4 particles with the Riesz repulsion 1/r² in a periodic 3D cell

4 identical classical particles lie in a periodic cell of volume 4, which is the primitive cell of a bcc lattice. They and their images interact by v(r) = 1/r², in a uniform neutralizing background. Enclose e₀, the least value of the energy per particle e.

Bounds, including those on the frustration, are rounded outwards (lower ones down, upper ones up). Gaps come from the printed bounds.

The edges are 1.732, 1.732, 1.732, and the wave exp(2πik·x) with indices (n₁ n₂ n₃) has k² = q/2, where q = n₁² + n₂² + n₃² + n₁n₂ + n₁n₃ + n₂n₃. Take Ewald's split v = s + w with s = ∫ exp(−τr²) dτ over τ > π, and let a hat denote the Fourier transform. Then e = b + ½ Σ s(r) + ½ Σ m ŵ(k). The first sum is over a particle's partners and images, averaged over particles, and the second over k ≠ 0, with m = |Σ exp(2πik·x)|²/16. The constant is b = [−ŝ(0) − w(0)]/2 = −4.712389. Both sums are nonnegative, so e₀ ≥ −4.713.

A Bravais lattice fits if its reciprocal basis has integer indices with determinant ±4. The best found are:
basis | q | first three r (partners) | ½ Σ s | ½ Σ m ŵ | e, at most
(1 −1 −1) (1 1 −1) (1 0 1) | 2, 2, 3 | 1 (2), 1.118 (8), 1.414 (4) | 0.10829 | 0.10033 | −4.50376
(1 −1 1) (1 −1 −1) (1 1 −1) | 2, 2, 2 | 1 (6), 1.414 (12), 1.732 (8) | 0.13535 | 0.12022 | −4.4568
(1 0 0) (1 −2 0) (1 0 −2) | 1, 3, 3 | 0.866 (4), 1 (2), 1.414 (4) | 0.298 | 0.356 | −4.058
(1 0 0) (0 1 −2) (1 −2 0) | 1, 3, 3 | 0.829 (2), 0.866 (2), 1.09 (2) | 0.31856 | 0.35878 | −4.035
None of 304 numerical descents beats the first.

Following Delsarte and Yudin, move a function g(x) = Σ g_k cos(2πk·x)/4 from the first sum to the second. Both stay nonnegative if g lies below s summed over images and g_k ≥ −ŵ(k), and the bound rises by [g₀ − g(0)]/2. Linear programs find g, and Taylor bounds on boxes prove the inequality. Gaps are relative to the 0.209 between b and the upper bound. Unused waves have g_k = 0, so their ½ Σ m ŵ is dropped, which is listed for the best trial on the same scale. The relaxed (dual) optimum can give an unused wave an impossible m ≤ −0.002, and the first with k² < 5.5 is named.
q up to | waves | lower bound | gap | dropped | violated | seconds
1 | 12 | −4.618 | 55% | 48% | m(3 −1 −1) = −0.50 | 0.09
2 | 18 | −4.5603 | 27% | 11% | m(3 −1 −1) = −0.50 | 0.09
4 | 54 | −4.5273 | 11% | under 0.1% | m(3 −1 −1) = −0.50 | 0.08
7 | 134 | −4.50389 | 0.062% | under 0.1% | – | 0.3 (second of two passes)
9 | 176 | −4.50389 | 0.062% | under 0.1% | – | 0.3
So −4.50389 ≤ e₀ ≤ −4.50376.

Some waves of the best certificate, with m averaged over those related by symmetry (uncertified; 0 means zero within the solvers' tolerance):
indices | number | q | k | ŵ | ŵ + g_k | m, relaxed | m, trial
(1 0 0) | 12 | 1 | 0.707 | 0.339 | 0.00070 | 0 | 0
(1 1 −1) | 6 | 2 | 1.000 | 0.0383 | 0 | 0.67 | 0.67
(2 0 −1) | 24 | 3 | 1.225 | 0.00549 | 0 | 0.33 | 0.33
(2 0 0) | 12 | 4 | 1.414 | 0.000872 | 0 | 0.33 | 0.33
(2 1 −1) | 24 | 5 | 1.581 | 0.000147 | 0.00011 | 0 | 0
(3 −1 −1) | 8 | 6 | 1.732 | 2.57×10⁻⁵ | 0.012 | 0 | 0
(3 0 −1) | 48 | 7 | 1.871 | 4.60×10⁻⁶ | 0 | 0.33 | 0.33
(2 2 −2) | 6 | 8 | 2.000 | 8.41×10⁻⁷ | 0 | 0.56 | 1
(3 0 0) | 12 | 9 | 2.121 | 1.56×10⁻⁷ | 0.00010 | 0 | 0

The infinite fcc crystal has e = −4.53718. This cell provably frustrates it, by between 0.0332 and 0.0335 per particle.